Bottom of the lowest band, from local energies, in a one-dimensional lattice with a centre of inversion

A particle in the infinite continuum has H = −∇² + V, where

V = 0.8 C₁ + 0.3 C₂ + 0.3 C₃
C₁ = cos x
C₂ = cos 2x
C₃ = cos 3x

Here x is the position times the lattice's wave number b, and energies are in units of ħ²b²/2m. Bound the least energy E₀, which is measured from V's mean.

Bounds are rounded outwards (lower ones down, upper ones up). Percentages come from the printed numbers.

Term by term V ≥ −(0.8×1 + 0.3×1 + 0.3×1) = −1.4, and subdividing the cell proves V ≥ v = −0.801. To improve on E₀ ≥ −0.801, write H = (∇ + ∇S)†·(∇ + ∇S) + ε, with S real and periodic. Here ε = V + ∇²S − |∇S|² is the local energy of exp(−S). The first term is nonnegative and annihilates exp(−S), so min ε ≤ E₀ ≤ max ε (Barta).

Build S from C₁, C₂ and C₃. Each symmetrized wave C below has −∇²C = tC, so its coefficient in ∇Cᵢ·∇Cⱼ is that in CᵢCⱼ times (tᵢ + tⱼ − t)/2.

wave | t | size at most
C₁ | 1 | 1
C₂ | 4 | 1
C₃ | 9 | 1
C₄ = cos 4x | 16 | 1
C₅ = cos 5x | 25 | 1
C₆ = cos 6x | 36 | 1

C₁² = 1/2 + (1/2) C₂, so |∇C₁|² = 1/2 − (1/2) C₂
C₁C₂ = (1/2) C₁ + (1/2) C₃, so ∇C₁·∇C₂ = C₁ − C₃
C₁C₃ = (1/2) C₂ + (1/2) C₄, so ∇C₁·∇C₃ = (3/2) C₂ − (3/2) C₄
C₂² = 1/2 + (1/2) C₄, so |∇C₂|² = 2 − 2 C₄
C₂C₃ = (1/2) C₁ + (1/2) C₅, so ∇C₂·∇C₃ = 3 C₁ − 3 C₅
C₃² = 1/2 + (1/2) C₆, so |∇C₃|² = 9/2 − (9/2) C₆

For S = s₁C₁ + s₂C₂ + s₃C₃, ε has mean −0.5 s₁² − 2 s₂² − 4.5 s₃², and its terms include C₁ times 0.8 − s₁ − 2 s₁s₂ − 6 s₂s₃, C₂ times 0.3 − 4 s₂ + 0.5 s₁² − 3 s₁s₃ and C₃ times 0.3 − 9 s₃ + 2 s₁s₂.

The coefficients 0.8, 0.075 and 1/30 would make ∇²S cancel V. Tuned for a term-by-term estimate, S = 0.63 C₁ + 0.1 C₂ + 0.047 C₃ gives
ε = −0.2283905 + 0.0158 C₁ + 0.00962 C₂ + 0.003 C₃ + 0.10883 C₄ + 0.0282 C₅ + 0.0099405 C₆.
The waves add up to at most 0.1754 in size, so E₀ ≥ −0.404.

Tuned for the true minimum, S = 0.54 C₁ + 0.065 C₂ + 0.03 C₃ gives
ε = −0.1583 + 0.1781 C₁ + 0.1372 C₂ + 0.1002 C₃ + 0.05705 C₄ + 0.0117 C₅ + 0.00405 C₆.
Subdivision proves −0.267 ≤ ε ≤ 0.34 everywhere.

Since min ε is concave in S, it can be maximized numerically, and then proved by subdivision. The listed waves join S in order of their terms' sizes in the last ε above. The shortfall is measured from the upper end of −0.23403766 ≤ E₀ ≤ −0.23403765, which Ritz's method and a Schur complement give in 57 fully symmetric functions (the ground state is positive, so it has that symmetry).

waves in S | rounded coefficients of C₁, C₂, C₃ | E₀ ≥ | relative shortfall | time
C₁, C₂ and C₃ | 0.54, 0.065, 0.030 | −0.2668 | 14% | 8 ms
+ C₄, C₅ | 0.61, 0.093, 0.042 | −0.2412 | 3.1% | 10 ms
+ C₆ | 0.63, 0.099, 0.044 | −0.2367 | 1.1% | 34 ms
+ 6 more from the previous row's ε | 0.64, 0.10, 0.046 | −0.2340461 | 0.0036% | 37 ms

Add one wave to C₁, C₂ and C₃ and optimize again. C₄ with a rounded coefficient of 0.0024 gives E₀ ≥ −0.2454 (removing 65% of the shortfall), C₅ with −0.00050 gives −0.2570 (30%) and C₆ with 0.00019 gives −0.2643 (7.6%).

Second-order perturbation theory gives −0.8²×(1/2)/1 − 0.3²×(1/2)/4 − 0.3²×(1/2)/9 ≈ −0.3363, which is provably too low, by about 44% of |E₀|.